Ising star of five spins with a uniform cavity mode

With Pauli matrices X, Y, Z, and no cut-off on the quanta, whose energy is the unit,
H = h + a†a + gV(a + a†), g = 0.5,
h = 0.5(X₁ + X₂ + X₃ + X₄ + X₅) + Z₁Z₂ + Z₁Z₃ + Z₁Z₄ + Z₁Z₅,
V = Z₁ + Z₂ + Z₃ + Z₄ + Z₅.
Enclose the lowest energy E.

Bounds are rounded outwards (lower ones down, upper ones up). Gaps come from the printed numbers.

h has the lowest level −4.530. With |A|² = A†A, dropping |a + gV|² leaves h − 0.25V² ≥ −6.571, where
V² = 5 + 2(Z₁Z₂ + Z₁Z₃ + Z₁Z₄ + Z₁Z₅ + Z₂Z₃ + Z₂Z₄ + Z₂Z₅ + Z₃Z₄ + Z₃Z₅ + Z₄Z₅).
The bound ignores the commutators
C = [h, V] = −i(Y₁ + Y₂ + Y₃ + Y₄ + Y₅),
D = [V, C] = −2(X₁ + X₂ + X₃ + X₄ + X₅),
C†C = 5 + 2(Y₁Y₂ + Y₁Y₃ + Y₁Y₄ + Y₁Y₅ + Y₂Y₃ + Y₂Y₄ + Y₂Y₅ + Y₃Y₄ + Y₃Y₅ + Y₄Y₅).

Eigenstates have ⟨[H, Va]⟩ = ⟨(C − V)a − gV²⟩ = 0. Adding cg times this and its adjoint turns the square into |a + g(1 − c)V − gcC|², and leaves h − g²[(1 + c²)V² − c(1 − c)D + c²C†C]. Its lowest level, a lower bound on E for any c, is at least −6.555 at c = 0.03, −6.549 at 0.05, −6.548 at 0.1, −6.570 at 0.15 and −6.612 at 0.2 (near the best of eleven values tried, 20 ms in all). For c = 0.1 the operator is
h − 0.2525V² + 0.0225D − 0.0025C†C = −1.275 + 0.455(X₁ + X₂ + X₃ + X₄ + X₅) − 0.005(Y₁Y₂ + Y₁Y₃ + Y₁Y₄ + Y₁Y₅ + Y₂Y₃ + Y₂Y₄ + Y₂Y₅ + Y₃Y₄ + Y₃Y₅ + Y₄Y₅) + 0.495(Z₁Z₂ + Z₁Z₃ + Z₁Z₄ + Z₁Z₅) − 0.505(Z₂Z₃ + Z₂Z₄ + Z₂Z₅ + Z₃Z₄ + Z₃Z₅ + Z₄Z₅).

The adiabatic bound works with the coordinate q = (a + a†)/2 instead. The zero-point energy of an oscillator of frequency κ gives a†a ≥ (1 − κ²)q² − (1 − κ)/2, and what is left can be minimized at each q. The lowest level of h + qV is concave in q, so it lies above its chords, and its slope is at most 5 in size. At q = 0, ±0.4, …, ±3.2 it is at least −4.531, −5.586, −6.715, −7.872, −9.045, −10.23, −11.426, −12.636, −13.87. With κ = 0.1 the worst piece is −4.353 − 2.9325q + 0.99q² − 0.45, at q ≈ 1.481, so E ≥ −6.975. A finer and wider grid gives −6.973 at κ = 0.1, and a coherent state at q = 1.5 gives E ≤ −6.500.

Ritz gives −5.458 with 1 quantum, −5.946 with 2, −6.370 with 4 and −6.5079 with 8. From below, E ≥ x if every 32×32 pivot Fₙ = h + n − x − (n + 1)g²VFₙ₊₁⁻¹V is positive, where a completed square shows Fₙ ≥ n/2 for large n. With that and Ritz at 37 quanta, E is in [−6.5103382, −6.5103381] (90 ms). Relative to the shift from h's level (≈ 1.98) the gaps are 3.1% (square), 1.9% (commutator) and 23% (adiabatic).

uncertified means | h | V² | D | C†C
lowest level at c = 0 | −4.39 | 8.73 | 2.64 | 4.87
at c = 0.1 | −4.37 | 8.79 | 2.37 | 4.91
Ritz state, with ⟨a†a⟩ ≈ 2.2 | −4.34 | 8.82 | 2.09 | 5.11

As g varies, with the lower bounds on the left:
g | square | commutator (c) | adiabatic (κ) | E | coherent state
0.125 | −4.647 | −4.643 (0.1) | −4.872 (0.65) | [−4.636, −4.635] | −4.616
0.25 | −5.007 | −4.995 (0.1) | −5.349 (0.4) | [−4.973, −4.972] | −4.957
0.375 | −5.639 | −5.620 (0.1) | −6.026 (0.2) | [−5.589, −5.588] | −5.576
0.5 | −6.571 | −6.548 (0.1) | −6.973 (0.1) | [−6.511, −6.510] | −6.500
0.75 | −10.417 | −10.389 (0.05) | −10.748 (0) | [−10.271, −10.270] | −10.244
1 | −21.103 | −21.098 (0.01) | −21.577 (0) | [−21.078, −21.077] | −21.076